Two biased qubits with antisymmetric exchange, and one mode with rotating-wave coupling

With Pauli matrices X, Y, Z and an untruncated oscillator a, in units of a's quantum,
H = 0.5(X₁ + X₂) + 0.25(Z₁ + Z₂) − 0.25(X₁Z₂ − Z₁X₂) + a†a + [(0.4(X₁ + X₂) − 0.4i(Y₁ + Y₂))a† + h.c.].
Bound the ground energy E from below, by sums of squares and by constraints on the ground state's moments.

Bounds are rounded outwards (lower ones down, upper ones up). Gaps and percentages come from the printed numbers.

H is real. A Ritz state with up to 6 quanta gives E ≤ −1.83525808, which is S ≈ 0.611 below the uncoupled level at −1.2247. Dropping the square A†A with A = 0.4(X₁ + X₂) − 0.4i(Y₁ + Y₂) + a leaves −0.64 + 0.5(X₁ + X₂) − 0.07(Z₁ + Z₂) − 0.32(X₁X₂ + Y₁Y₂) − 0.25(X₁Z₂ − Z₁X₂), so E ≥ −2.0590, a gap of 0.37 S.

Any other squares A†A may be dropped too, if what remains acts on the qubits alone. Letting A combine a, a† and qubit operators of the same symmetry gives −1.8509, closing 93% of that gap. Further terms in A, the best pair first, with the runners-up in brackets:
Z₂a and Z₂a†: −1.8367, 99% closed (in their place, the pair with Z₁a would reach about −1.8368 and that with Z₁X₂a −1.8400).
Z₁a and Z₁a†: −1.83540, 99.9% closed (in their place, the pair with Z₁Z₂a would reach about −1.83540 and that with Z₁X₂a −1.83545).

Pruned and rounded, such a certificate is H = R + Σ Qᵢⱼvᵢ†vⱼ, with Q positive semidefinite and given by its lower triangle:
v = (X₁, iY₁, Z₁, X₂, iY₂, Z₂, a, a†),
Q = [0.164; −0.029, 0.336; 0.024, 0.294, 0.274; 0.155, −0.108, −0.049, 0.175; −0.086, 0.217, 0.169, −0.147, 0.207; 0.017, 0.171, 0.159, −0.04, 0.129, 0.121; 0.36, −0.269, −0.131, 0.399, −0.329, −0.083, 0.93; 0.04, 0.131, 0.131, 0.001, 0.071, 0.083, 0, 0.07].
Expanding reproduces H's terms with oscillators, here up to adjoints:
X₁a: 0.36 + 0.04 = 0.4
iY₁a: 0.269 + 0.131 = 0.4
X₂a: 0.399 + 0.001 = 0.4
iY₂a: 0.329 + 0.071 = 0.4
a†a: 0.93 + 0.07 = 1
Z₁a: −0.131 + 0.131 = 0
Z₂a: −0.083 + 0.083 = 0
What remains is R = −1.347 − 0.088X₁ + 0.192Z₁ + 0.242X₂ − 0.044Z₂ − 0.31X₁X₂ − 0.284X₁Z₂ − 0.434Y₁Y₂ + 0.348Z₁X₂ − 0.318Z₁Z₂, whose lowest eigenvalue gives E ≥ −1.863. This short version closes 88% of the first gap.

Allowing every A that is linear in the oscillator is the same as minimizing ⟨H⟩ over moments of degree 2 with all ⟨A†A⟩ ≥ 0, and gives −1.83525811. An eigenstate also has ⟨[H, O]⟩ = 0.
A ground state has ⟨O†[H, O]⟩ ≥ 0 as well, since O cannot lower its energy. One case limits the fourth moment:
O = a²: ⟨0.8(X₁a†²a + X₂a†²a) − 0.8i(Y₁a†²a + Y₂a†²a) + 2a†²a²⟩ ≤ 0.

In the table O runs over the products whose commutator fits the degree, and ⟨Oᵢ†[H, Oⱼ]⟩ is a positive matrix. A row keeps the bound from a subset of its constraints if that came out higher.
constraints | moments | lower bound | gap/S | time
degree 2: squares | 51 | −1.83525811 | 4.9e-8 | 20 ms
and [H, O] | 51 | −1.83525810 | 3.3e-8 | 20 ms
and O†[H, O] | 51 | −1.83525810 | 3.3e-8 | 50 ms
degree 4: squares alone | 125 | −1.83525811 | 4.9e-8 | 40 ms
and O†[H, O] for O = a² | 125 | −1.83525811 | 4.9e-8 | 50 ms
and [H, O] | 125 | −1.83525810 | 3.3e-8 | 50 ms
and O†[H, O] | 125 | −1.83525810* | 3.3e-8 | 0.2 s
*Proved, but the solver was too inaccurate to tell whether these constraints give more.
Squares of degree 4 alone gain nothing, as their quartic terms cannot cancel. The solver's residuals are bounded with the ground state's ‖aᵏψ‖ ≤ 1.6ᵏ, which follows from taking those powers for O. Maximizing ⟨H⟩ under the last row's constraints gives E ≤ −1.8352580 with no trial state.

With ⟨H⟩ held below the Ritz bound, the sixth row encloses these moments of the equal mixture of ground states:
moment | first row's optimum (uncertified) | proved
⟨X₁⟩ | −0.940 | [−0.9400, −0.9399]
⟨Z₁⟩ | 0.080 | [0.0795, 0.0796]
⟨X₂⟩ | −0.913 | [−0.9130, −0.9129]
⟨Z₂⟩ | −0.333 | [−0.3330, −0.3329]
⟨X₁Z₂⟩ | 0.320 | [0.3201, 0.3202]
⟨Z₁X₂⟩ | −0.078 | [−0.0783, −0.0782]
⟨X₁a⟩ | −0.732 | [−0.7318, −0.7317]
⟨iY₁a⟩ | −0.181 | [−0.1808, −0.1807]
⟨X₂a⟩ | −0.653 | [−0.6533, −0.6532]